The second electron miniband of a GaAs/AlGaAs superlattice with six layers in 23.7 nm

At zero in-plane momentum, an electron's envelope u(z) has H = −(d/dz) p (d/dz) + V, with p = (38.1/m) meV nm² for a relative mass m. These model layers repeat without end:

layer | material | d (nm) | V (meV) | m
1 | Al0.4Ga0.6As | 1.5 | 330 | 0.1
2 | GaAs | 6 | 0 | 0.067
3 | Al0.3Ga0.7As | 1 | 250 | 0.092
4 | GaAs | 6 | 0 | 0.067
5 | Al0.2Ga0.8As | 1.2 | 165 | 0.084
6 | GaAs | 8 | 0 | 0.067

Enclose miniband 2 for all Bloch vectors, in meV.

All bounds are rounded outwards (lower ones down, upper ones up). Widths, gaps and percentages come from the printed bounds.

A free (Neumann) cut lets u jump, so it can only lower the levels. A hard (Dirichlet) one forces u = 0, and can only raise them. Neither leaves any dependence on the Bloch vector. Cutting all six interfaces leaves boxes with levels V + p(jπ/d)², from j = 0 if free and j = 1 if hard. Here p ≈ 381, 569, 414.1, 569, 453.6, 569 and pπ²/d² ≈ 1671, 156, 4087, 156, 3109, 87.7. Rounded outwards, the free levels start 0, 0, 0 and the hard ones 88, 156, 156.

Cutting through the middles of layers 1, 3 and 5 leaves three wells.

between layers | lowest free levels ≥ | lowest hard levels ≤
1 and 3 | 37.2 | 97.1, 392.9
3 and 5 | 26.5, 168.3 | 103.5
5 and 1 | 24.1, 123.2 | 60.0, 241.2

Sorted, these put miniband 2 in [26.5, 97.1] and miniband 3 above 37.2, which doesn't separate them.

Each level is certified by a count. A layer's solution with end values u and w gives ⟨H − E⟩ = a(u² + w²) − 2buw, where q = √(|E − V|/p), a = pq cot qd and b = pq/sin qd (hyperbolic if E < V). Adding these forms gives an exact Schur complement, a cyclic matrix in which neighbouring interfaces couple by −b (the last by +b if u is antiperiodic). So the levels below E number Σ ⌊qd/π⌋, over layers with E > V, plus that matrix's negative pivots (Wittrick–Williams).

By Floquet theory the bottom of miniband 2 is the second antiperiodic level. At E = 43.5, with p and q unrounded in the later columns:

layer | E − V | q | qd | a | b
1 | −286.5 | 0.8672 | 1.301 | 383.32 | 194.36
2 | 43.5 | 0.2766 | 1.659 | −13.98 | 157.90
3 | −206.5 | 0.7061 | 0.706 | 480.78 | 381.62
4 | 43.5 | 0.2766 | 1.659 | −13.98 | 157.90
5 | −121.5 | 0.5176 | 0.621 | 425.37 | 354.73
6 | 43.5 | 0.2766 | 2.213 | −117.55 | 196.35

From the interface before layer 1, the diagonal is 265.77, 369.34, 466.80, 466.80, 411.39, 307.82 and the corner entry 196.35. These rounded entries have pivots 266, 227, 357, 58.9, −11.7, 259, of the same signs as the exact ones, so the count is 0 + 1 = 1 and the bottom is above 43.5.

The top of miniband 2 is the second periodic level. At E = 55:

layer | E − V | q | qd | a | b
1 | −275 | 0.8496 | 1.274 | 378.594 | 196.364
2 | 55 | 0.3110 | 1.866 | −53.775 | 184.845
3 | −195 | 0.6862 | 0.686 | 477.177 | 383.331
4 | 55 | 0.3110 | 1.866 | −53.775 | 184.845
5 | −110 | 0.4925 | 0.591 | 420.985 | 356.841
6 | 55 | 0.3110 | 2.488 | −230.898 | 290.843

From the interface before layer 1, the diagonal is 147.696, 324.819, 423.402, 423.402, 367.210, 190.087 and the corner entry −290.843. These rounded entries have pivots 148, 63.8, −113, 1729, 347, −0.63, of the same signs as the exact ones, so the count is 0 + 2 = 2 and the top is below 55.

Bisecting on the same count gives the levels for each choice of cut:

cut at | bottom ≥ | top ≤ | excess over the last row's width | time
every interface | 0 | 156 | 1265% | –
every barrier | 26.5 | 97.1 | 518% | 0.3 s
middle of layer 1 only | 43.16 | 55.00 | 3.6% | 77 ms on average
middle of layer 2 only | 42.4 | 62.4 | 75% | –
middle of layer 3 only | 42.0 | 72.5 | 167% | –
middle of layer 4 only | 37.2 | 60.7 | 106% | –
middle of layer 5 only | 32.2 | 55.9 | 107% | –
middle of layer 6 only | 38.7 | 70.8 | 181% | –
no cut | 43.57 | 55.00 | – | 74 ms

The free cut in layer 5 loses about 11 at the bottom. Adding γu² just after it and subtracting γu² just before it changes nothing in the uncut crystal, but makes the bound 43.45 at γ = −850, 43.57 at γ = −1700 and 43.53 at γ = −3400 meV nm. These γ are chosen from the uncut crystal's edge state, as about half, once and twice its p(du/dz)/u ≈ −1692 there.

With no cut, the bottom is also at most 43.58 and the top at least 54.99, so the width lies in [11.41, 11.43]. Miniband 1 ends in [30.87, 30.88], so the gap below lies in [12.69, 12.71]. Miniband 3 starts in [72.56, 72.57], so the gap above lies in [17.56, 17.58].